Delsarte–Yudin and Cohn–Woo three-point bounds for 45 particles on the sphere S³ with the Riesz repulsion 1/r²

N = 45 classical particles lie on the unit sphere in ℝ⁴, and r is the chord between two. The energy E sums 1/r² over all 990 pairs, and E₀ is its minimum.

Bounds are rounded outwards (lower ones down, upper ones up) after allowing for numerical error, which can move even a round value. The percentages that pairs and triples leave or close come from the printed bounds.

With t = x·y = 1 − r²/2, a pair has f(t) = 1/(2 − 2t). The zonal polynomials of S³ are P₁ = t, P₂ = (4t² − 1)/3, P₃ = 2t³ − t, P₄ = (16t⁴ − 12t² + 1)/5, P₅ = (16t⁵ − 16t³ + 3t)/3, P₆ = (64t⁶ − 80t⁴ + 24t² − 1)/7, … By the addition theorem, each structure factor S_k = 1 + (2/45) Σ_pairs P_k(t) is a sum of squares. For h = Σ c_k P_k,
E = 1012.5 c₀ − 22.5 h(1) + Σ_pairs (f − h) + 22.5 Σ_(k≥1) c_k S_k,
so E₀ ≥ 1012.5 c₀ − 22.5 h(1) if h ≤ f and c₁, c₂, … ≥ 0.

Where should h touch f? The uniform moments are ⟨t^j⟩ = 0, 1/4, 0, 1/8, 0, 5/64, 0, 7/128, … If S₁ to S_m vanished, a particle's 44 partners would have Σ t^j = 45⟨t^j⟩ − 1 = −1, 41/4, −1, 37/8, −1, 161/64, −1, 187/128, … up to j = m. Rule m, the Gauss or Radau quadrature for these sums, puts w partners at each root t of a polynomial. As f's derivatives are nonnegative, its Hermite interpolant there is an h ≤ f. Each has c_k ≥ 0, and proves E₀ ≥ 22.5 Σ w f. The last column is the rule's own 1 + Σ w P_(m+1)(t), which no real configuration can make negative. All entries are calculated from the unrounded t and w.
m | polynomial | t (w) | f(t) | lower bound | S_(m+1)
1 | 44t + 1 | −0.023 (44) | 0.4889 | 483 | −14
2 | (t + 1)(172t − 37) | −1 (8.61), 0.215 (35.39) | 0.2500, 0.6370 | 555 | −15
3 | 160t² + 12t − 37 | −0.520 (21.33), 0.445 (22.67) | 0.3290, 0.9006 | 617.3 | −7.0
4 | (t + 1)(222t² − 50t − 37) | −1 (2.97), −0.311 (23.65), 0.536 (17.38) | 0.2500, 0.3814, 1.078 | 641.2 | −6.8
5 | 62t³ + 12t² − 27t − 2 | −0.730 (10.05), −0.073 (21.03), 0.609 (12.91) | 0.2891, 0.4662, 1.278 | 657.37 | −3.1
6 | (t + 1)(80t³ − 6t² − 30t + 1) | −1 (1.23), −0.593 (12.71), 0.033 (18.81), 0.635 (11.25) | 0.2500, 0.3139, 0.5172, 1.369 | 662.06 | −1.4
7 | 48t⁴ + 32t³ − 24t² − 12t + 1 | −0.882 (3.34), −1/2 (12.5), 0.074 (17.38), 0.641 (10.78) | 0.2657, 0.3333, 0.5398, 1.395 | 662.99 | 3.3
At m = 8, the rule has a root outside (−1, 1). Rule 7 has S₉ = 5.0, S₁₀ = −2.0, S₁₁ = −0.93, S₁₂ = 1.8, S₁₃ = 0.57. Imposing S_k ≥ 0 up to k = 24 gives 663.30.

For an explicit h of degree 5, round the nodes to −0.7, −0.7, −0.1, −0.1, 0.6, 0.6 (doubled where h is tangent). Calculated unrounded and shown to 5 decimals, f's divided differences are
order 0: 0.29412, 0.29412, 0.45455, 0.45455, 1.25, 1.25
order 1: 0.17301, 0.26738, 0.41322, 1.13636, 3.125
order 2: 0.15728, 0.24307, 1.03306, 2.84091
order 3: 0.14298, 0.60768, 2.58264
order 4: 0.35746, 1.5192
order 5: 0.89365
h = 0.29412 + 0.17301(t + 0.7) + 0.15728(t + 0.7)² + 0.14298(t + 0.7)²(t + 0.1) + 0.35746(t + 0.7)²(t + 0.1)² + 0.89365(t + 0.7)²(t + 0.1)²(t − 0.6)
= 0.49842 + 0.46765t + 0.33244t² + 0.55406t³ + 1.25111t⁴ + 0.89365t⁵
= 0.73792 + 1.02394 P₁ + 0.95308 P₂ + 0.72386 P₃ + 0.39097 P₄ + 0.16756 P₅.
Here f − h = (t + 0.7)²(t + 0.1)²(t − 0.6)² f⁽⁶⁾(ξ)/720 ≥ 0, h(1) = 3.99733 and E₀ ≥ 657.2.

Could real particles follow rule 7? Call its shells A, B, C, D. The polynomials ℓ_a = Σ ℓ_ak P_k that are 1 on shell a and 0 on the others are 0.0543 − 0.3414 P₁ + 0.2904 P₂ − 0.8998 P₃, 0.3333 − 0.3333 P₁ + 0.5 P₂ + 2 P₃, 0.314 − 0.1752 P₁ − 1.7841 P₂ − 1.6066 P₃, 0.2984 + 0.85 P₁ + 0.9938 P₂ + 0.5065 P₃. Sums of their products would be uniform averages, so a pair in shell c, at t, would carry 45 Σ ℓ_ak ℓ_bk P_k(t)/n_k − ℓ_a(1)δ_bc − ℓ_b(1)δ_ac triangles with the other sides a and b, where n_k = 1, 4, 9, 16 counts harmonics. The table uses the unrounded t and ℓ, and takes each triangle on one of its sides.
ab on c | Gram determinant | count
AA on A | −2.704 | −0.049
AB on A | −1.583 | 0.173
AC on A | −0.446 | −0.387
AD on A | 0.031 | 2.601
BB on A | −0.718 | −0.73
BC on A | 0.032 | 5.417
BD on A | 0.127 | 7.639
CC on A | 0.202 | 11.775
CD on A | −0.278 | 0.578
DD on A | −1.326 | −0.04
BB on B | 0 | 2.188
BC on B | 0.531 | 5.375
BD on B | 0.409 | 4.133
CC on B | 0.734 | 6.08
CD on B | 0.286 | 4.482
DD on B | −0.484 | 0.123
CC on C | 0.985 | 5.248
CD on C | 0.585 | 4.502
DD on C | 0.232 | 2.942
DD on D | 0.293 | 4.903
The count is negative for AA on A, AC on A, BB on A and DD on A. The count is positive, although a negative determinant forbids the triangle, for AB on A, CD on A and DD on B.

For three distinct particles x, y, z let u = x·y, v = x·z, p = y·z − uv and q = (1 − u²)(1 − v²). The zonal polynomials of the azimuths about x become Q₀ = 1, Q₁ = p, Q₂ = (3p² − q)/2, Q₃ = (5p³ − 3pq)/2, Q₄ = (35p⁴ − 30p²q + 3q²)/8, Q₅ = (63p⁵ − 70p³q + 15pq²)/8, … Averaged over triples, M_k[i, j] = 43⟨u^i v^j Q_k⟩ + ⟨u^(i+j) (1 − u²)^k⟩ is positive semidefinite, by the same addition theorem, and the Gram determinant requires q ≥ p². A semidefinite program adds this up to total degree D, and interval arithmetic verifies its bound.
D | moments | nearest shells t (w) with w > 0.06, uncertified | lower bound | seconds
14 | 146 | …, −0.47 (2.7), −0.15 (7.3), 0.13 (12.8), 0.63 (0.8), 0.65 (9.7) | 663.31 | 3.5
16 | 203 | …, −0.11 (7.1), 0.12 (11.6), 0.3 (0.9), 0.64 (7.8), 0.67 (2.7) | 663.475 | 8.4

The best of 1000 numerical descents has, numerically, 4 kinds of site (20 + 10 + 10 + 5), with t from −1 to 0.716. Its verified energy gives 663.475 ≤ E₀ ≤ 664.476. Random positions average 990.0, so the correlation energy (the amount that the upper bound saves) is 325.5. Pairs alone leave 0.36% of the correlation energy. Triples close 0.9% of that at D = 14 and 14.9% at D = 16, leaving 0.31%.

At D = 16 the gain over pairs (uncertified) falls to 26% without M₁, 47% without M₂, 62% without M₃ and 88% without M₅. It stays above 95% without any one of q ≥ p², M₀ and M₄. These tests don't cover the other constraints. S₁ to S₁₀ are 0, 0.00020, 0, 0.00030, 0, 0.00037, 0.020, 4.2, 2.4, 0 in the relaxed optimum (where 0 means under 10⁻⁴) and 0, 0, 0.0020, 0.0013, 0.0021, 0.0024, 0.23, 4.5, 1.1, 0.51 in the trial. On the trial, the certificate's slack comes from penalized triangles (78%), the S_k (6%) and smaller terms (16%). No pair's slack can exceed the gap, so interval bounds on it show that a ground state has every r ≥ 0.38.